The transverse-field Ising model on a 10-site fragment of the triangular lattice, at Γ = 1

With Pauli matrices on 10 sites, H = C − Γ Σ Xᵢ and C = Σ J ZᵢZⱼ over 13 bonds:
J = 1 on 2–3, 2–4, 3–4, 7–8, 7–9, 8–9
J = −1 on 1–2, 3–5, 4–5, 5–6, 6–7, 6–8, 9–10
Bound the lowest energy E₀.

Bounds are rounded outwards (lower ones down, upper ones up), and the values g(b) are rounded down before they are summed. Errors come from the printed bounds.

C is least, −9, in 2 configurations, such as {3…8} down, which frustrates 3–4, 7–8. So −9 − 10×1 = −19 ≤ E₀ ≤ −10, the energy with every X = 1. Give each site half of its bonds' energy, of size at most ½Σ|J|. Xᵢ anticommutes with that, so E₀ ≥ −2×√(1² + 0.5²) − 8×√(1² + 1.5²) ≥ −16.659. That ignores frustration. Sharing out only 0.7C, and bounding the rest by C's minimum, E₀ ≥ −0.3×9 − 2×√(1² + 0.35²) − 8×√(1² + 1.05²) ≥ −16.419.

No off-diagonal element is positive, so E₀ ≥ min Hψ/ψ over configurations, for any ψ > 0 (Barta). Take ψ = r^(C/2) with r = 0.69. If flipping site i raises C by 2bᵢ, then Hψ/ψ = Σ g(bᵢ) with g(b) = −b/2 − 0.69ᵇ, which is at least −1.829 at b = 3, −1.19 at 1, −0.95 at −1, −1.545 at −3. The worst configuration at each value of C:
C | configurations | down spins of the worst | Hψ/ψ
−9 | 2 | {3…8} | 4g(3) + 6g(1) ≥ −14.456
−7 | 22 | {3…7} | 3g(3) + 6g(1) + g(−1) ≥ −13.577
−5 | 94 | {1,2} | 3g(3) + 4g(1) + 3g(−1) ≥ −13.097
−3 | 202 | {2…8} | 3g(3) + 3g(1) + 3g(−1) + g(−3) ≥ −13.452
−1 | 244 | {3,4,5,6} | 2g(3) + 4g(1) + 2g(−1) + 2g(−3) ≥ −13.408
1 | 188 | {1,5,6,7,8} | 2g(3) + 3g(1) + 2g(−1) + 3g(−3) ≥ −13.763
3 | 124 | {2,3,4,6,7,8} | g(3) + 4g(1) + g(−1) + 4g(−3) ≥ −13.719
5 | 84 | {3,4,6} | g(3) + 2g(1) + 3g(−1) + 4g(−3) ≥ −13.239
7 | 42 | {1,5,7,8} | g(3) + g(1) + 3g(−1) + 5g(−3) ≥ −13.594
9 | 14 | {1,2,3,4,6} | 2g(1) + 2g(−1) + 6g(−3) ≥ −13.55
11 | 6 | {2,3,4,6} | g(1) + 2g(−1) + 7g(−3) ≥ −13.905
13 | 2 | {1,5,7,8,9} | 2g(−1) + 8g(−3) ≥ −14.26
So Barta's bound is E₀ ≥ −14.456.

The eigenvector certifies −12.62412 ≤ E₀ ≤ −12.62411. It has mean X ≈ 0.73, and weight ≈ 0.17 on the 2 minima of C. Optimized Barta and Rayleigh bounds, with sizes counted after symmetry, and errors from that upper end relative to the 2.62411 that it gains below −10:
  log ψ ∝ C (1 parameter): −14.435 (69%) and −12.390 (8.9%)
  a weight per bond (5 parameters): −13.451 (32%) and −12.459 (6.3%)
  + ZᵢZⱼ at distance 2 (8 parameters, 0.1 s): −13.029 (15%) and −12.580 (1.7%)
  + all ZᵢZⱼ (17 parameters): −12.871 (9.4%) and −12.613 (0.42%)
  + any function of each bᵢ (20 parameters, 0.2 s): −12.754 (4.9%) and −12.6181 (0.23%)
Minimizing ⟨H⟩ subject only to ⟨O†O⟩ ≥ 0 needs no enumeration. It gives −12.967 (13%; 55 moments) with O spanned by 1 and single Paulis, −12.967 (13%; 101 moments) with bond ZZ too and −12.654 (1.1%; 486 moments, 0.5 s) with all bond strings.

The two simple lower bounds at other fields, each retuned, with wC shared out among the sites and the rest bounded by C's minimum:
Γ | w | anticommutation ≥ | r | Barta ≥ | E₀ ≤
0.25 | 0.2 | −10.87 | 0.452 | −9.78 | −9.22
3 | 1 | −32.92 | 0.858 | −32.03 | −30.95
10 | 1 | −100.92 | 0.9522 | −100.67 | −100.31